Jaynes–Cummings–Hubbard model on the triangular lattice at filling 1

Each site of the infinite triangular lattice holds any number of photons a, and one two-level atom with lowering operator σ, so that n = a†a + σ†σ counts excitations. A site has 6 neighbours.
H = −Σ_⟨ij⟩ K_ij + Σ u_i, with K_ij = a_i†a_j + h.c. and u = −40(a†σ + σ†a).
Bound e, the lowest energy per site at mean density ⟨n⟩ = 1.

Bounds and percentage ranges are rounded outwards (lower ends down, upper ends up). Gaps and other percentages come from the printed numbers.

Anderson's bound writes H as a sum of overlapping cluster Hamiltonians h, each at least its lowest level. A chemical potential handles the density: replacing u by v = u + 25n shifts e by 25. Each h conserves N = Σ n, so small N can be diagonalized (levels at or near the minimum are rounded down, to certified floors). For the tail of large N, h is bounded by a sum of one-site floors, since ±K_ij ≤ n_i + n_j, and a tangent to the lower polariton, −40√n, gives u ≥ −30 − (40/3)n.
A bond has h = −K₁₂ + (1/6)(v₁ + v₂). On |σ, σ⟩, |a, σ⟩, |a, a⟩, |aσ, 0⟩, |a², 0⟩ (symmetrized) it is [25/3, −(20/3)√2, 0, 0, 0; −(20/3)√2, 25/3, −(20/3)√2, −1, 0; 0, −(20/3)√2, 25/3, 0, −2; 0, −1, 0, 25/3, −(20/3)√2; 0, 0, −2, −(20/3)√2, 25/3]. For N = 0…5 the lowest levels are 0, −3.019, −5.3508, −5.27, −4.696, −3.802. For whole n the floor is (17/18)n − 5 ≥ 0.92n − 5 on each end, so h ≥ 0.92N − 10, which is at least −4.48 from N = 6 on. So e ≥ −25 + 3 × (−5.3508) ≥ −41.053.

Trial states bound e from above. The best Gutzwiller product of one-site states that was found has n = 1. On-site energy −40 and hopping 0 give e ≤ −40.000. Products of clusters of 2 sites, holding 1/6 of the bonds, give −40.031. Those of 3 sites, holding 1/3 of the bonds, give −40.067. Those of 4 sites, holding 5/12 of the bonds, give −40.086. A pair gas starts from n = 1 everywhere, each site in its lowest state, with energy −40. Exciting a bond to the normalized first-order correction to its two sites costs Δ = 400/17, with matrix element τ = 1.213. Let ψ be the square root of a distribution that excites disjoint bonds with weight y² each, y = 0.05. As ψ ≥ 0 and no off-diagonal element of H is positive, other hops can be dropped, and a bond that is excited with probability w adds at most w(Δ − 2τ/y). The monomer–dimer recursion gives w ≥ 0.002433. With 3 bonds per site that adds at most −0.182, so e ≤ −40.182.

In the table, a cluster's bonds first have equal weights within a class, each with its share of its ends. Then each u, n and bond gets its own weight. The chemical potential is optimized for every entry. Sectors up to the listed N are certified one by one, on symmetric states, which hold the lowest level by Perron–Frobenius. A star is all the bonds at one site. An asterisk means that the tail's floor is reached, so a higher N could do better. Gaps from the reweighted bounds to −40.182 are relative to T = 0.354, the size of the retained hopping energy in the pair gas.
clusters | sites | N ≤ | states in the largest sector | e ≥ (equal) | e ≥ (reweighted) | gap | seconds
bonds | 2 | 18 | 37 | −41.053 | −41.053 | 246% | 0.07
pairs of adjacent bonds | 3 | 12 | 301 | −40.767 | −40.705* | 148% | 0.7
triangles | 3 | 10 | 77 | −40.699 | −40.699 | 146% | 0.07
two triangles on one bond | 4 | 15 | 2496 | −40.562 | −40.536* | 100% | 1
stars | 7 | 26 | 170005 | −40.382 | −40.330* | 42% | 100

For the stars, leaving the weights of n or of u unoptimized gives −40.361 or −40.382. With all weights free, also making equivalent sites agree on every P(n) up to n = 4 gives −40.325. Thus −40.325 ≤ e ≤ −40.182, and the Gutzwiller bound is too high by 51% to 92% of T.

With the hopping scaled by s, using reweighted two triangles on one bond:
s | e ≥ | Gutzwiller e ≤
1/4 | −40.027 | −40.000
1/2 | −40.114 (limited by the tail) | −40.000
3/4 | −40.278 (limited by the tail) | −40.000
5/4 | −40.904 | −40.106
3/2 | −41.386 | −40.494
2 | −42.657 | −41.748
As e is concave in s, the true hopping energy at s = 1 is at least (−41.386 + 40.182)/0.5 = −2.408 and at most (−40.182 + 40.027)/0.75 < −0.206.